Heat-bath dynamics of the Lifson–Roig helix–coil model

Each residue of an infinite chain is coil (c) or helical (h). A configuration's weight has a factor 2 for each h between two h's and 1/3 for each h that is next to a c. At rate 1 each site is redrawn given all the others. Bound the generator's gap Δ in equilibrium.

All bounds are rounded outwards (lower ones down, upper ones up), and net rates are rounded down. The percentage width comes from the printed bounds.

Minus the generator is H = Σhᵢ, with projectors hᵢ = 1 − (conditional average over site i). In each context, with a dot for that site, the odds of c:h are
3:1 in cc·cc cc·ch cc·hc ch·cc ch·ch hc·cc hc·ch hc·hc
1:2 in cc·hh ch·hc hc·hh hh·cc hh·ch
1:12 in ch·hh hh·hc
1:72 in hh·hh

Path coupling gives Δ ≥ κ if a one-site difference between two copies always heals faster, by κ, than it spreads. It spreads to a neighbour at the difference of that neighbour's two flip rates. The worst contexts, one for each net rate:
context | healing rate | spreading rates at offsets −2,−1,1,2 | net
cchh·hhhc | 1 | 5/12, 35/52, 70/219, 10/39 | −0.666
ccch·hccc | 1 | 5/12, 5/12, 5/12, 5/12 | −2/3
cchh·hchc | 1 | 5/12, 35/52, 5/12, 10/39 | −119/156
ccch·hhcc | 1 | 5/12, 5/12, 35/52, 5/12 | −12/13
cchh·hhcc | 1 | 5/12, 35/52, 35/52, 5/12 | −46/39
So it fails.

H² is H plus anticommutators, and only nearby ones can be negative. They obey {hᵢ,hⱼ} ≥ −c(hᵢ + hⱼ), with c the largest canonical correlation below 1 between the two sites, given the rest. The leading cases at each distance, one for each nonzero value:
context | joint weights | c²
cc··hc | [[3,1], [1,2]] | 5²/(4·3·4·3) = 25/144
cc··hh | [[3,6], [1,12]] | 30²/(9·13·4·18) = 25/234
ch··hc | [[3,1], [1,12]] | 35²/(4·13·4·13) = 1225/2704
ch··hh | [[3,6], [1,72]] | 210²/(9·73·4·78) = 1225/5694
hh··hh | [[1,2], [2,144]] | 140²/(3·146·3·146) = 4900/47961
cc·h·cc | [[3,1], [1,2]] | 5²/(4·3·4·3) = 25/144
cc·h·hc | [[3,6], [1,12]] | 30²/(9·13·4·18) = 25/234
cc·h·hh | [[3,36], [1,72]] | 180²/(39·73·4·108) = 25/949
ch·h·hc | [[1,2], [2,24]] | 20²/(3·26·3·26) = 0.0657
ch·h·hh | [[1,12], [2,144]] | 120²/(13·146·3·156) = 0.0162
hh·h·hh | [[1,12], [12,864]] | 720²/(13·876·13·876) = 0.00400
So c ≤ 35/52 and 5/12 at distances 1 and 2: H² ≥ (1 − 2Σc)H has coefficient −46/39 and fails.

The transfer matrix on cc, ch, hc, hh is [[3,3,0,0], [0,0,1,1], [3,3,0,0], [0,0,1,6]]/3. From x(9x³ − 27x² + 15x + 5) = 0 its top eigenvalue is 2.060, with left vector (1, 1, 1.060, 5.551) and right (1, 1.060, 1, 5.551). Unrounded, these give P(ccc) = 0.0143, P(cch) = 0.0152, P(chc) = 0.00477, P(chh) = 0.0265, P(hcc) = 0.0152, P(hch) = 0.0161, P(hhc) = 0.0265, P(hhh) = 0.882, which add up to 1 before rounding.

Upper bounds. A test function Σₓe^(ikx)uₓ gives Δ ≤ f/S, its Dirichlet form over its variance, per site. Below, [w] is 1 where the string w occurs and 0 elsewhere. For u = [c] at k = 0, f sums probability × rate × |change|² over one direction of each move that contributes: c(h→c)c 0.0047680 × 3/4 × 1; c(h→c)hc 0.00077150 × 3/4 × 1; c(h→c)hh 0.025697 × 1/3 × 1; ch(h→c)c 0.00077150 × 3/4 × 1; ch(h→c)hc 0.00074902 × 1/3 × 1; ch(h→c)hh 0.024948 × 1/13 × 1; hh(h→c)c 0.025697 × 1/3 × 1; hh(h→c)hc 0.024948 × 1/13 × 1; hh(h→c)hh 0.83095 × 1/73 × 1. S is the Fourier sum of the covariances at all distances, and both come from unrounded values. The best few distinct bounds from each length of string, with k the best multiple of π/2 or π/3 for each u:
u | mean | covariance at distance 0, 1, … | k | S | f | Δ ≤
[c] | 0.0607 | 0.0570, 0.0258, 0.0154 | 0 | 0.17950 | 0.037335 | 0.208
[cc] | 0.0295 | 0.0286, 0.0134, 0.00608 | 0 | 0.0843 | 0.0326 | 0.387
[hh] | 0.908 | 0.0835, 0.0570, 0.0313 | 0 | 0.343 | 0.0802 | 0.234
[chh] | 0.0265 | 0.0258, −0.000701, −0.000701 | 0 | 0.02126 | 0.01279 | 0.602
[hhh] | 0.882 | 0.104, 0.0787, 0.0537 | 0 | 0.506 | 0.135 | 0.267
[hhhh] | 0.856 | 0.123, 0.0984, 0.0742, 0.0507 | 0 | 0.6991 | 0.2091 | 0.300
Optimizing u on 3, 4, 5, 7, 9 sites (4, 8, 16, 64, 256 parameters, 0.6 s) gives Δ ≤ 0.206, 0.203, 0.201, 0.199, 0.199 at k = 0.

Lower bounds. Let εₘ be the least nonzero level of m consecutive terms with the worst fixed boundary. Terms more than 2 apart commute, so their products are ≥ 0, and ‖h‖ ≤ 1. Squaring the block and adding its translates, as Knabe did, then gives Δ ≥ (mεₘ − 2²)/(m − 2), which no length below makes positive. A semidefinite program also finds a γ for which H² − γH splits into positive m-term pieces and positive distant products, so Δ ≥ γ.
m | largest matrix | εₘ ≥ | that boundary | unknowns in the program | γ | seconds
3 | 8 | 0.2826 | ch…hc | 96 | 0.0789 | 0.07
4 | 16 | 0.2404 | ch…hc | 448 | 0.107 | 0.2
5 | 32 | 0.2220 | ch…hc | 1920 | 0.139 | 3
6 | 64 | 0.2040 | cc…hc | 7936 | 0.161 | 90
7 | 128 | 0.1897 | cc…cc | – | not run | 0.1
8 | 256 | 0.1763 | cc…cc | – | not run | 0.5

So 0.161 ≤ Δ ≤ 0.199, a width of 19% of the upper bound.